The best shape of cluster for the ionic Hubbard model on the square-kagome lattice at n = 1/3

Spin-½ electrons move on an infinite two-dimensional lattice with sites A, B, C, D, E and F in each cell. Each cell's bonds, with the far end's cell offset in brackets, are of two types:
  α: A–B, A–C, B–D, C–D
  β: A–E, A–F, B–E, C–F, E–C(1,0), E–D(1,0), F–B(0,1), F–D(0,1)
Each site has four bonds.

  H = −Σ_bonds t T_ij + Σ_sites [U d_i + ε n_i],

with T_ij = Σ_σ (c†_iσ c_jσ + h.c.), n_i = n_i↑ + n_i↓ and d_i = n_i↑ n_i↓. Here t = 1 and U = 5; ε = −2 on A, B, C and D; ε = 2 on E and F. There are n = 1/3 electrons per site, or 2 per cell, and e is the ground-state energy per site.

Which of these clusters of five sites gives the highest lower bound on e? Sites are named by position, so B10 is site B of cell (1,0).
  (a) A00 E00 A10 C10 E10
  (b) A00 B00 F00 B01 E01
  (c) A00 B00 D00 F00 B01
  (d) A00 B00 E00 F00 B01
  (e) A00 B00 C00 E00 C10
  (f) A00 B00 D00 E00 F00
  (g) A00 B00 E00 C10 D10
  (h) A00 B00 C00 E00 F00
  (i) A00 B00 C00 D00 E00

Bounds are rounded outwards (lower ones down, upper ones up). Gaps come from the printed numbers.

Averaging a ground state over the lattice's symmetries keeps its energy and gives equivalent terms equal means. The equivalent sites are A ~ B ~ C ~ D and E ~ F. So if a cluster operator h has the same total coefficient, for each type of term, as one cell of H − μ Σ n_i, then 6e − 2μ = ⟨h⟩, which is at least the lowest level λ of h over all sectors of particle number and Sᶻ. Each bound has its own best μ, and a cluster's means refer to a mixture of the lowest states of h with the right density. A cell has four α bonds and eight β bonds, so with the sites numbered as listed, equal weights are:
cluster | bonds | shape | weight of a bond (α, β) | of a site (A, E)
(a) | α 34, β 12 24 35 | path | 4, 8/3 | 4/3, 1
(b) | α 12, β 13 34 45 | path | 4, 8/3 | 4/3, 1
(c) | α 12 23, β 14 45 | path | 2, 4 | 1, 2
(d) | α 12, β 13 14 23 45 | triangle, two dangling sites | 4, 2 | 4/3, 1
(e) | α 12 13, β 14 24 45 | triangle, two dangling sites | 2, 8/3 | 1, 2
(f) | α 12 23, β 14 15 24 | triangle, two dangling sites | 2, 8/3 | 4/3, 1
(g) | α 12 45, β 13 23 34 35 | two triangles | 2, 2 | 1, 2
(h) | α 12 13, β 14 15 24 35 | two triangles | 2, 2 | 4/3, 1
(i) | α 12 13 24 34, β 15 25 | triangle, 4-ring | 1, 4 | 1, 2

Upper bounds come from trial states. Uncorrelated sites, filled at random so as to minimize just the on-site terms, have energy −2/3. A Hartree–Fock state with no appreciable local spins and about equal densities on equivalent sites gives e ≤ −1.3710. Separate strips holding 11/12 of the bonds, in matrix-product states of bond dimension 120, give e ≤ −1.4172. A gap is the distance from a lower bound to −1.4172, relative to the energy −2/3 + 1.4172 ≈ 0.7505 gained over the uncorrelated sites.

Each bound is at its best μ. N lists the particle numbers in one optimal mixture, with uncertified probabilities.
cluster | equal weights | optimized weights | gap | N | seconds
(a) | −1.7583 | −1.6274 | 28% | 1 (0.43), 2 (0.57) | 0.2
(b) | −1.7027 | −1.6334 | 29% | 1 (0.43), 2 (0.57) | 0.2
(c) | −1.6649 | −1.6144 | 26% | 1 (0.15), 2 (0.85) | 0.2
(d) | −1.8086 | −1.6267 | 28% | 1 (0.43), 2 (0.57) | 0.2
(e) | −1.7175 | −1.6079 | 25% | 1 (0.145), 2 (0.855) | 0.2
(f) | −1.7264 | −1.6128 | 26% | 1 (0.43), 2 (0.57) | 0.2
(g) | −1.6241 | −1.6241 | 28% | 1 (0.13), 2 (0.87) | 0.1
(h) | −1.6538 | −1.6095 | 26% | 1 (0.43), 2 (0.57) | 0.1
(i) | −1.6950 | −1.6109 | 26% | 1 (0.15), 2 (0.85) | 0.2

Cluster (e) is best after optimization, while with equal weights (g) is best. More bonds do not settle it: (g) has 6, against 5 in (e). Reweighting helps (d) most, by 0.1819.

The weights of (b), at μ = −4.38, round to
  h = −4 T_12 − 4.17 T_13 − 3.5 T_34 − 0.33 T_45 + 10.65 d_1 + 4.58 d_2 + 4.77 d_4 + 10.72 d_3 − 0.72 d_5 + 4.91 n_1 + 3.09 n_2 + 1.52 n_4 + 12.21 n_3 + 0.55 n_5.
With 0, 1, 2, … electrons the lowest levels are about 0.00, −1.044, −1.037, −0.85, −0.55, 1.79, 6.32, 16.63, 28.66, 49.07, 74.56. The proved minimum gives e ≥ [−1.0440 − 4.38 × 2]/6 = −1.6340. A separate certificate, not shown, has less rounded coefficients, and its own minimum over all particle numbers gives −1.6334.

The weights of (h), at μ = −4.27, round to
  h = −4(T_12 + T_13)/2 − 5.69(T_14 + T_15)/2 − 2.31(T_24 + T_35)/2 + 11.9 d_1 + 8.1(d_2 + d_3)/2 + 10(d_4 + d_5)/2 + 5.35 n_1 + 3.73(n_2 + n_3)/2 + 12.54(n_4 + n_5)/2.
The levels are about 0.00, −1.114, −1.119, 1.35, 5.43, 12.30, 19.62, 28.23, 39.07, 53.66, 73.24. The proved minimum gives e ≥ [−1.1187 − 4.27 × 2]/6 ≥ −1.6098. A separate certificate with less rounded coefficients gives −1.6095.

For (e), at μ = −4.4, h is the sum over rows of the coefficient times the average of the operators.
operators | equal share | mean at equal shares (uncertified) | optimized coefficient, rounded
T_ij on α bonds, total −4:
  T_12 | 1/2 | 1.21 | −1.98
  T_13 | 1/2 | 0.91 | −2.02
T_ij on β bonds, total −8:
  T_14 | 1/3 | 0.62 | −3.9
  T_24 | 1/3 | 0.55 | −1.36
  T_45 | 1/3 | 0.27 | −2.74
d_i on A, B, C and D, total 20:
  d_1 | 1/4 | 0.08 | 10.95
  d_2 | 1/4 | 0.04 | 4.54
  d_3 | 1/4 | 0.01 | 3.04
  d_5 | 1/4 | 0.0009 | 1.47
n_i on A, B, C and D, total 9.6:
  n_1 | 1/4 | 0.72 | 4.65
  n_2 | 1/4 | 0.56 | 2.04
  n_3 | 1/4 | 0.31 | 1.5
  n_5 | 1/4 | 0.13 | 1.41
The terms that leave no choice add 10 d_4 + 12.8 n_4.
The levels are about 0.00, −0.851, −0.847, 0.46, 2.63, 5.72, 10.48, 19.18, 30.49, 49.96, 74.80. The proved minimum gives e ≥ [−0.8509 − 4.4 × 2]/6 ≥ −1.6085. A separate certificate with less rounded coefficients gives −1.6079. Equal weights let ⟨n_1⟩ exceed ⟨n_5⟩ by 0.59, and the optimum brings both to about 0.43.

The gap 0.1907 of (e) splits among the terms of H by the difference of their uncertified means:
term | coefficient per site | mean in the bound | in the best trial state | part of the gap
T_ij on α bonds | −2/3 | 0.81938 | 0.84114 | −0.015
T_ij on β bonds | −4/3 | 0.48585 | 0.27114 | 0.286
d_i on A, B, C and D | 10/3 | 0.01642 | 0.01606 | −0.001
d_i on E and F | 5/3 | 0.00286 | 0.00098 | −0.003
n_i on A, B, C and D | −4/3 | 0.42750 | 0.45630 | −0.038
n_i on E and F | 2/3 | 0.14500 | 0.08741 | −0.038

Two shapes can share H, each adding its own λ. Pairing (e) with (i) gives −1.6071 and with (h) −1.6078, and pairing it with (a), (b), (c), (d), (f) or (g) gains nothing at this precision.

Result: −1.6071 ≤ e ≤ −1.4172, a gap of 25%. The lower bound comes from pairing (e) with (i), by a separate certificate that is not shown. The best mean-field energy found, −1.3710, is too high by 0.0462 to 0.2361.

With U tripled, the optimized bounds become (a) −1.5912, (b) −1.6027, (c) −1.5634, (d) −1.5898, (e) −1.5443, (f) −1.5529, (g) −1.5874, (h) −1.5431 and (i) −1.5543, so now (h) is best.